Sums of squares for a spin-½ chain with XX, XZ and YY terms

Each site n ∈ ℤ has a spin ½, with Pauli matrices Xₙ, Yₙ, Zₙ, and

H = Σₙ [−XₙXₙ₊₁ − 0.5 XₙZₙ₊₁ + YₙYₙ₊₁].

Bound the ground-state energy per site, e, by writing H as a constant plus squares.

Bounds are rounded outwards (lower ones down, upper ones up), but values after ≈ are rounded to the nearest. Gaps come from the printed numbers.

Term by term, e ≥ −2.5. Anticommuting terms do better: (−X₁X₂ − 0.5X₁Z₂ + Y₂Y₃)² = 2.25, so e ≥ −1.5.

A square A†A has a nonnegative mean, and a Pauli string's lies in [−1, 1]. Write ≃ for equality once summed over translates.
A = 7 − X₁Z₂ + 5Y₁Y₂ − 4X₂X₃ − 2X₂Z₃ has A†A = 95 − 14X₁Z₂ + 70Y₁Y₂ − 10Z₁X₂ − 56X₂X₃ − 28X₂Z₃ ≃ 95 − 56X₁X₂ − 42X₁Z₂ + 70Y₁Y₂ − 10Z₁X₂.
B = 5 + 4iY₂ + 2iY₃ − 3X₁Z₂ + 3Y₁Y₂ − 3X₂X₃ has B†B = 72 − 24X₁X₂ − 30X₁Z₂ + 30Y₁Y₂ − 18Z₁X₂ − 30X₂X₃ + 12X₂Z₃ + 16Y₂Y₃ + 24Z₂X₃ ≃ 72 − 54X₁X₂ − 18X₁Z₂ + 46Y₁Y₂ + 6Z₁X₂.
The summand of H is then ≃ (3/440) A†A + (1/88) B†B − 129/88 − (1/220) X₁X₂ − (1/110) X₁Z₂, so e ≥ −129/88 − 1/220 − 1/110 = −651/440 ≈ −1.4795.

Matrix-product states of bond dimension χ give e ≤ −1.273 (χ = 2), −1.316 (χ = 4), −1.325 (χ = 8) and −1.327 (χ = 16 to 32). From its unrounded means, the best has ⟨A†A⟩ = 9.88 and ⟨B†B⟩ = 6.7. With their weights these contribute 0.067 + 0.076 = 0.143 to its excess of about 0.153 over −651/440, and the leftover strings the rest. The best product state found has −1.059, which puts the correlation energy at about 0.268. Gaps to −1.327 below are fractions of that.

A semidefinite program finds the best squares built from all strings, of limited length, in a window of sites, with leftover terms of H bounded by their size:

most factors | most sites spanned | window | strings | e ≥ | gap | time
1 | 1 | 4 | 13 | −2.119 | 296% | 0.02 s
1 | 1 | 12 | 37 | −2.119 | 296% | 0.03 s
2 | 2 | 4 | 40 | −1.438 | 41% | 0.03 s
2 | 2 | 10 | 112 | −1.370 | 16% | 0.2 s
2 | 3 | 6 | 100 | −1.384 | 21% | 0.1 s
3 | 3 | 4 | 112 | −1.436 | 41% | 0.08 s
3 | 3 | 6 | 208 | −1.373 | 17% | 0.7 s
2 | 3 | 10 | 184 | −1.364 | 14% | 0.8 s
3 | 3 | 8 | 304 | −1.358 | 12% | 3 s
3 | 4 | 6 | 397 | −1.373 | 17% | 3 s

So −1.358 ≤ e ≤ −1.327. The lower bound comes from the row (3, 3, 8), by a separate certificate that is not printed. The row (2, 2, 10) falls from −1.370 to −1.403 when the squares may not use Zₙ anywhere, −1.402 without YₙXₙ₊₁, −1.401 without XₙYₙ₊₁, −1.399 without Xₙ, −1.381 without YₙZₙ₊₁ and −1.380 without ZₙYₙ₊₁. Strings that it uses less were not tested.

uncertified mean | best row's optimum | trial state
XₙXₙ₊₁ | 0.568 | 0.568
XₙZₙ₊₁ | 0.235 | 0.217
YₙYₙ₊₁ | −0.672 | −0.651
ZₙXₙ₊₁ | −0.166 | −0.136